An infinite checkered ladder of TlBi, with a cell of 11.2 bohr and model ions

The chain runs along x with period a = 11.2 bohr, and each cell holds Tl at (0, 2.8, 0), (1/2, −2.8, 0) and Bi at (0, −2.8, 0), (1/2, 2.8, 0), given as (x/a, y, z) with y and z in bohr. The atoms are clamped model ions, with Z = 3, r_c = 1.15 for Tl, and Z = 5, r_c = 1.1 for Bi. They repel as point charges, and attract an electron by −Z[erf(2r/r_c + 2) + erf(2r/r_c − 2)]/2r. Electrons, N = 16 per cell, move in all of three-dimensional space with kinetic energy p²/2 and repulsion 1/r (atomic units). Bound the ground-state energy per cell, e, in the limit of long periodic supercells. Then do the same for a second geometry (alternating linear chain), with N = 8. That chain runs along x with period a = 10.6 bohr, and each cell holds Tl at (0, 0, 0) and Bi at (1/2, 0, 0), given as (x/a, y, z) with y and z in bohr.

Bounds are rounded outwards (lower ones down, upper ones up). Gaps, percentages and bounds on energy differences come from the printed numbers.

From below. Replace the repulsion by erf(r/s)/r with s = 2.1, which is smaller and has a positive Fourier transform. Its energy then lies above its tangent at any reference charge (Onsager). Neutralize each ion by Gaussian clouds ∝ exp(−r²/w²), with the charges Tl 3 (w = 2.6); Bi 5 (w = 2.1). The electrons become independent, and a cloud of charge q adds q erf(r/√(w² + s²))/r to its ion's potential, which makes it short-ranged:

r | 0.6 | 1 | 3 | 4 | 6
Tl | 0.56 | −0.085 | −0.20 | −0.068 | −0.0056
Bi | 1.0 | −0.16 | −0.26 | −0.071 | −0.0036

The constants per cell are −N/(s√π) = −4.299 for the electrons' self-energy, −10.154 for the clouds', and 0.752 from the leftover repulsions Σqq′ erfc(d/√(w² + w′² + s²))/d between sites at distance d. They come from these pairs, at unrounded d:

pair | d | number per cell | energy
Tl–Bi | 5.600 | 6 | 0.720
Tl–Tl | 7.920 | 2 | 0.019
Bi–Bi | 7.920 | 2 | 0.013
others | – | – | 0.0004

Neumann walls can only lower the levels, so cut space at a centred tube of cross-section 18 × 12. Outside it the potential exceeds −0.019, so nothing there lies below the Fermi level, −0.119. Each screened ion's potential is negative from the walls on, so adding its mirror images lowers the potential inside and makes it periodic. Those bands are certified with 3738 cosine and plane waves, where a Schur complement for the others costs 0.0048, and on 14 k-points, where concavity in k costs 0.0032. With both allowances they sum to at least −4.018, and the occupied ones, with all but the farthest waves' part of that complement, are:

band | parity | near k = 0 | sampled range | electrons | energy
1 | even in z | −0.447 | −0.447 to −0.428 | 2 | −0.878
2 | even in z | −0.408 | −0.423 to −0.408 | 2 | −0.827
3 | even in z | −0.248 | −0.288 to −0.248 | 2 | −0.551
4 | even in z | −0.230 | −0.281 to −0.224 | 2 | −0.503
5 | even in z | −0.212 | −0.212 to −0.157 | 2 | −0.365
6 | even in z | −0.188 | −0.188 to −0.151 | 2 | −0.338
7 | odd in z | −0.155 | −0.155 to −0.135 | 2 | −0.294
8 | even in z | −0.147 | −0.147 to −0.069 | 0.57 | −0.081
9 | odd in z | −0.119 | −0.130 to −0.119 | 1.43 | −0.177
The energies total −4.014. Concavity, the farthest waves and rounding take off another 0.004.

From above. Take Bloch orbitals that vanish on the walls (3224 waves, periodic parts frozen around each of 5 k-points). Confining the electric field to the tube can only raise its energy (Thomson), which bounds the electrostatics by an Ewald sum over mirror images, whose cores only repel. The freezing damps exchange at separation r by no more than a factor 1 − (r/30)², and what lies beyond is negative and dropped.

trial state | kinetic | ions and Hartree ≤ | exchange ≤ | e ≤ | time
unpolarized | 4.371 | −15.280 | −3.397 | −14.30 | 6 s

The lower bound depends on the clouds as follows, each with its own s. The sums list the three constants in the order above, and gaps are relative to the trial state's exchange energy.

clouds | s | constants + bands | e ≥ | gap to −14.30, over 3.397 | time
points (w = 0) | 2.9 | −3.113 − 13.229 + 0.102 − 3.040 | −19.28 | 147% | 12 s
Tl 3 (w = 2.6); Bi 5 (w = 2.1) | 2.1 | −4.299 − 10.154 + 0.752 − 4.018 | −17.72 | 101% | 10 s

At fixed clouds, s trades two losses, measured here in the best trial state: the dropped repulsion erfc(r/s)/r, mirror images included, and the energy of the density's fluctuations about its mean.

s | dropped repulsion | fluctuations | constants + bands | e ≥
0.95 | 0.301 | 6.37 | −9.502 − 11.721 + 0.373 − 0.868 | −21.72
1.5 | 0.760 | 3.17 | −6.018 − 11.036 + 0.508 − 1.891 | −18.44
2.1 | 1.49 | 1.78 | −4.299 − 10.154 + 0.752 − 4.018 | −17.72
2.6 | 2.25 | 1.20 | −3.472 − 9.402 + 1.047 − 6.236 | −18.07
3.2 | 3.30 | 0.808 | −2.821 − 8.545 + 1.516 − 9.172 | −19.03

The walls can also be moved in. The spreads are the electrons' uncertified rms y and z.

tube | potential outside ≥ | e ≥ (Neumann) | spread | e ≤ (Dirichlet) | spread
13 × 7 | −0.52 | −21.88 | all at the floor | −13.43 | 3.07, 1.30
16 × 10 | −0.076 | −17.77 | 3.10, 1.64 | −14.22 | 3.17, 1.55
18 × 12 | −0.019 | −17.72 | 3.07, 1.61 | −14.30 | 3.20, 1.62

So −17.72 ≤ e ≤ −14.30, a gap of 0.214 per electron. Per cell it is 101% of the trial exchange energy and 24% of the upper bound's size. Narrowing the tube to 13 × 7 costs 4.16 below and 0.87 above, and there the proved floor outside, which is not sharp, limits the Fermi level. At s = 2.1 the two losses make up 43.6% and 52.0% of the gap, and the band sum's allowances 0.2%, which leaves 4.2% for the rest.

The second chain. With s = 2.2 and the clouds Tl 3 (w = 2.7); Bi 5 (w = 2.1), the pair terms include 0.370 from 2 Tl–Bi at 5.300. In a tube of 12 × 12, the floor outside is −0.012 and the bands fill to −0.152:

band | parity | near k = 0 | sampled range | electrons | energy
1 | even in y, even in z | −0.457 | −0.457 to −0.448 | 2 | −0.906
2 | even in y, even in z | −0.258 | −0.324 to −0.258 | 2 | −0.592
3 | even in y, even in z | −0.207 | −0.207 to −0.054 | 0.8 | −0.152
4 | odd in y, even in z | −0.161 | −0.161 to −0.150 | 1.6 | −0.252
5 | even in y, odd in z | −0.161 | −0.161 to −0.150 | 1.6 | −0.252
The energies total −2.154. Concavity, the farthest waves and rounding take off another 0.002.

trial state | kinetic | ions and Hartree ≤ | exchange ≤ | e ≤ | time
unpolarized | 2.199 | −7.630 | −1.661 | −7.09 | 1 s

clouds | s | constants + bands | e ≥ | gap to −7.09, over 1.661 | time
points (w = 0) | 3 | −1.505 − 6.394 + 0.071 − 1.741 | −9.57 | 149% | 1 s
Tl 3 (w = 2.7); Bi 5 (w = 2.1) | 2.2 | −2.052 − 4.969 + 0.371 − 2.156 | −8.81 | 104% | 1 s
Tl 1.6 (w = 2.4) + 1.4 (w = 3.1); Bi 5 (w = 2.1) | 2.2 | −2.052 − 4.961 + 0.384 − 2.176 | −8.81 | 104% | 1 s

s | dropped repulsion | fluctuations | constants + bands | e ≥
0.99 | 0.160 | 3.04 | −4.559 − 5.793 + 0.200 − 0.493 | −10.65
1.5 | 0.368 | 1.62 | −3.009 − 5.477 + 0.254 − 0.980 | −9.22
2.2 | 0.775 | 0.847 | −2.052 − 4.969 + 0.371 − 2.156 | −8.81
2.8 | 1.20 | 0.547 | −1.612 − 4.528 + 0.511 − 3.415 | −9.05
3.3 | 1.59 | 0.402 | −1.368 − 4.183 + 0.654 − 4.512 | −9.41

tube | potential outside ≥ | e ≥ (Neumann) | spread | e ≤ (Dirichlet) | spread
7 × 7 | −0.29 | −9.47 | some at the floor | −6.42 | 1.30, 1.30
10 × 10 | −0.046 | −8.85 | 1.61, 1.61 | −7.02 | 1.56, 1.56
12 × 12 | −0.012 | −8.81 | 1.58, 1.58 | −7.09 | 1.63, 1.63

So −8.81 ≤ e ≤ −7.09, a gap of 0.215 per electron. Per formula unit (2 in the first cell and 1 in the second), the second energy minus the first lies between −1.66 and 1.77, though the upper bounds alone differ by 0.06.